O(3) quantum rotors on the zigzag chain

Each site of the infinite zigzag chain (short bonds join i to i + 1, and long bonds i to i + 2) has a unit vector n with 3 components, whose squared angular momentum L² has levels l(l + 1). A site has 2 short bonds and 2 long bonds.
H = ½ Σ L_i² − ½ Σ_short n_i·n_j − 0.05 Σ_long n_i·n_j.
Bound the ground-state energy per site, e.

Bounds are rounded outwards (lower ones down, upper ones up). Gaps come from the printed bounds.

Write the coupling as −0.55n·γn, where the matrix γ has 5/11 on short bonds and 1/22 on long bonds. Then −1 ≤ γ ≤ 1, and dropping L² gives e ≥ −0.55. Next give each bond the share |γ_ij| of its ends' kinetic energy. Its ground state is rotation invariant, and there it is |γ_ij| times the pendulum L² − 1.1 cos θ, with cos θ = n_i·n_j, which is tridiagonal on the zonal harmonics C_l, since cos θ C_l = ((l + 1)C_(l+1) + l C_(l−1))/(2l + 1). Its off-diagonal entries are negative, so putting any positive numbers in place of the C_l bounds it by the least ratio of a row's value to its C_l. Successive ratios C_l/C_(l−1) = 0.172, 0.0715, 0.0408, 1, 1, … give at least −0.1893. The shares add up to ½ per site, so e ≥ −0.095.

Completing a square gives L_i² ≥ div F_i − F_i² for any tangent field F_i. For a matrix B = b(γ), let F_i be the part of (Bn)_i tangent to the sphere, and s = n_i·(Bn)_i. Then L_i² ≥ 2(B_ii − s) + s² − (Bn)_i², and s² − 2s ≥ −1. What is left of H is a quadratic form in unit vectors, which its extreme eigenvalue bounds, so
e ≥ tr b − 1/2 − ½ max(b² + 1.1γ),
with the trace taken per site and the maximum over −1 ≤ γ ≤ 1. Closed walks, with steps u = 5/11 and v = 1/22, give tr γ² = 2u² + 2v² = 101/242, tr γ³ = 6u²v = 75/1331, tr γ⁴ = 6u⁴ + 24u²v² + 6v⁴ ≈ 0.266, tr γ⁵ = 40u⁴v + 60u²v³ ≈ 0.0788 and tr γ⁶ = 20u⁶ + 210u⁴v² + 180u²v⁴ + 20v⁶ ≈ 0.195, while tr γ = 0.
b = 1.183 − 0.465γ has tr b = 1.183 and b² + 1.1γ = 1.399489 − 0.00019γ + 0.216225γ² ≤ 1.616, so e ≥ −0.125.
b = 1.201 − 0.489γ − 0.111γ² has tr b ≈ 1.15467 and b² + 1.1γ = 1.442401 − 0.074578γ − 0.027501γ² + 0.108558γ³ + 0.012321γ⁴ ≤ 1.4613, so e ≥ −0.076.
b = 1.194 − 0.465γ − 0.114γ² − 0.044γ³ has tr b ≈ 1.14394 and b² + 1.1γ = 1.425636 − 0.01042γ − 0.056007γ² + 0.000948γ³ + 0.053916γ⁴ + 0.010032γ⁵ + 0.001936γ⁶ ≤ 1.4262, so e ≥ −0.070.
The spherical model's b = √(1.38 − 1.1γ) has tr b ≥ 1.1254 by Gauss quadrature, so e ≥ −0.065.

From above, independent rotors with |ψ|² = exp(κ cos θ) have ⟨cos θ⟩ = m(κ) = coth κ − 1/κ and energy ¼κm − 0.55m². No κ that was tried goes below 0. Let h = 1.1γn. The Jastrow state |ψ|² = exp(½β Σ n·h) has, by parts, the energy (¼β − ½)⟨n·h⟩. Take β = 0.94. Given the neighbours, n·h has the mean |h|m(β|h|). As m(x)/x falls, |h| ≤ 1.1, and ⟨h²⟩ ≥ 0.505 by Griffiths' inequality, ⟨n·h⟩ ≥ (101/220)m(1.034) ≥ 0.1479, and e ≤ −0.039.

The table collects the lower bounds, by the degree of b. Gaps to −0.039 are relative to the best trial state's |e|, 0.039.
method | e ≥ | gap | seconds
single bonds | −0.095 | 144% | –
degree 1 | −0.125 | 221% | 0.006
degree 2 | −0.076 | 95% | 0.008
degree 3 | −0.070 | 79% | 0.01
degree 5 | −0.066 | 69% | 0.01
degree 8 | −0.065 | 67% | 0.03
square root | −0.065 | 67% | 0.2
So −0.065 ≤ e ≤ −0.039. Second-order perturbation theory gives −(1/4 + 0.0025)/6 ≈ −0.042, which isn't excluded. Spin waves give −0.55 + 0.957 ≈ 0.41, above a trial state.

With the coupling scaled, and the better lower bound's gap relative to the size of the upper bound:
factor | e ≥ (bonds) | e ≥ (square root) | e ≤ | state | gap
1/8 | −0.00158 | −0.00100 | −0.00065 | Jastrow | 54%
1/4 | −0.00629 | −0.00401 | −0.00261 | Jastrow | 54%
1/2 | −0.0248 | −0.0162 | −0.0103 | Jastrow | 57%
2 | −0.329 | −0.242 | −0.135 | Jastrow | 79%
4 | −0.984 | −0.786 | −0.501 | product | 57%
16 | −6.10 | −5.48 | −4.98 | product | 10%